A Schur complement for atoms coupled to cavities on a star with three arms

The bonds ⟨ij⟩ are 1–2, 1–3, 1–4. N bosonic excitations hop by −Σ t(bᵢ†bⱼ + bⱼ†bᵢ). On sites 2, 3 and 4 a two-level atom holds at most one, at energy δ, and elsewhere a cavity holds any number, at energy 0. Enclose the lowest eigenvalue E₀ for
  (a) N = 3; t = 1; δ = −2
  (b) N = 3; t = 1; δ = −1
  (c) N = 3; t = 1; δ = −4

Bounds, including intermediate ones, are rounded outwards (lower ones down, upper ones up). Percentages come from the rounded numbers as printed.

(a) Use the symmetric wavefunction ψ of the N positions, labelled by the sites' occupations. A hop from a site with n bosons then carries a factor n. No off-diagonal element is positive, so by Perron–Frobenius some ground state is nonnegative and has every symmetry. Up to the site permutations (2 3 4) and (2 3), the amplitudes (with their weights) are ψ₁ on 3000 (1), ψ₂ on 2100 (9), ψ₃ on 1110 (18), ψ₄ on 0111 (6). The weight w counts the configurations that share an amplitude, times N!/Π nᵢ!. H is symmetric for the squared norm Σ wψ², and ⟨H⟩ = Σ wψ(Hψ)/Σ wψ². On the amplitudes, H acts as
  (Hψ)₁ = −9ψ₂
  (Hψ)₂ = −ψ₁ − 2ψ₂ − 4ψ₃
  (Hψ)₃ = −2ψ₂ − 4ψ₃ − ψ₄
  (Hψ)₄ = −3ψ₃ − 6ψ₄

Single out ψ₄, which has the lowest diagonal entry. Call its index a, and write Hₐₖ for the coefficient of ψₖ in (Hψ)ₐ. The block Q of the other amplitudes has no positive off-diagonal element. So for any positive vector u, it exceeds the diagonal matrix of the ratios dₖ = (Qu)ₖ/uₖ by a sum of squares. Eliminating those amplitudes then proves H ≥ E, if E is below every dₖ and Σₖ HₐₖHₖₐ/(dₖ − E) ≤ Hₐₐ − E. With u = (5, 4, 4) the ratios are −36/5, −29/4, −6, and E = −7.74 passes:
  3/(−6 + 7.74) ≤ 1.7242 ≤ −6 + 7.74 = 1.74.

With u = (12, 10, 11) the ratios are −15/2, −38/5, −64/11, and E = −7.65 passes:
  3/(−64/11 + 7.65) ≤ 1.6378 ≤ −6 + 7.65 = 1.65.

For an upper bound, ψ = (7, 6, 7, 13) has Hψ = (−54, −47, −53, −99) and ⟨H⟩ = (−378 − 2538 − 6678 − 7722)/(49 + 324 + 882 + 1014) ≤ −7.6315. Second-order perturbation theory, Hₐₐ − Σₖ HₐₖHₖₐ/(Hₖₖ − Hₐₐ), gives −6 − 3/2 = −7.5, provably too high.

Hence −7.65 ≤ E₀ ≤ −7.6315, a gap of 1.1% of the trial energy's depth below the best unsymmetrized configuration (at −6). Numerically (uncertified) E₀ ≈ −7.6331, so the lower bound has 91% of the slack.

(b) Now
  (Hψ)₁ = −9ψ₂
  (Hψ)₂ = −ψ₁ − ψ₂ − 4ψ₃
  (Hψ)₃ = −2ψ₂ − 2ψ₃ − ψ₄
  (Hψ)₄ = −3ψ₃ − 3ψ₄

Single out ψ₄. With u = (35, 22, 17) the ratios are −198/35, −125/22, −78/17, and E = −5.7 passes:
  3/(−78/17 + 5.7) ≤ 2.6985 ≤ −3 + 5.7 = 2.7.

For an upper bound, ψ = (13, 8, 6, 7) has Hψ = (−72, −45, −35, −39) and ⟨H⟩ = (−936 − 3240 − 3780 − 1638)/(169 + 576 + 648 + 294) = −9594/1687 ≤ −5.6870. Second-order perturbation theory gives −3 − 3 = −6, provably too low.

Hence −5.7 ≤ E₀ ≤ −5.6870, a gap of 0.48% of the trial energy's depth below the best unsymmetrized configuration (at −3). Numerically E₀ ≈ −5.6896, so the lower bound has 80% of the slack.

(c) Now
  (Hψ)₁ = −9ψ₂
  (Hψ)₂ = −ψ₁ − 4ψ₂ − 4ψ₃
  (Hψ)₃ = −2ψ₂ − 8ψ₃ − ψ₄
  (Hψ)₄ = −3ψ₃ − 12ψ₄

Single out ψ₄. With u = (1, …, 1) the ratios are −9, −9, −10, and E = −13 passes:
  3/(−10 + 13) ≤ 1.0000 ≤ −12 + 13 = 1.

With u = (2, 2, 3) the ratios are −9, −11, −28/3, and E = −12.86 passes:
  3/(−28/3 + 12.86) ≤ 0.8507 ≤ −12 + 12.86 = 0.86.

For an upper bound, ψ = (2, 3, 6, 23) has Hψ = (−27, −38, −77, −294) and ⟨H⟩ = (−54 − 1026 − 8316 − 40572)/(4 + 81 + 648 + 3174) ≤ −12.7893. Second-order perturbation theory gives −12 − 3/4 = −12.75, provably too high.

Hence −12.86 ≤ E₀ ≤ −12.7893, a gap of 9.0% of the trial energy's depth below the best unsymmetrized configuration (at −12). Numerically E₀ ≈ −12.7895, so the lower bound has over 99% of the slack.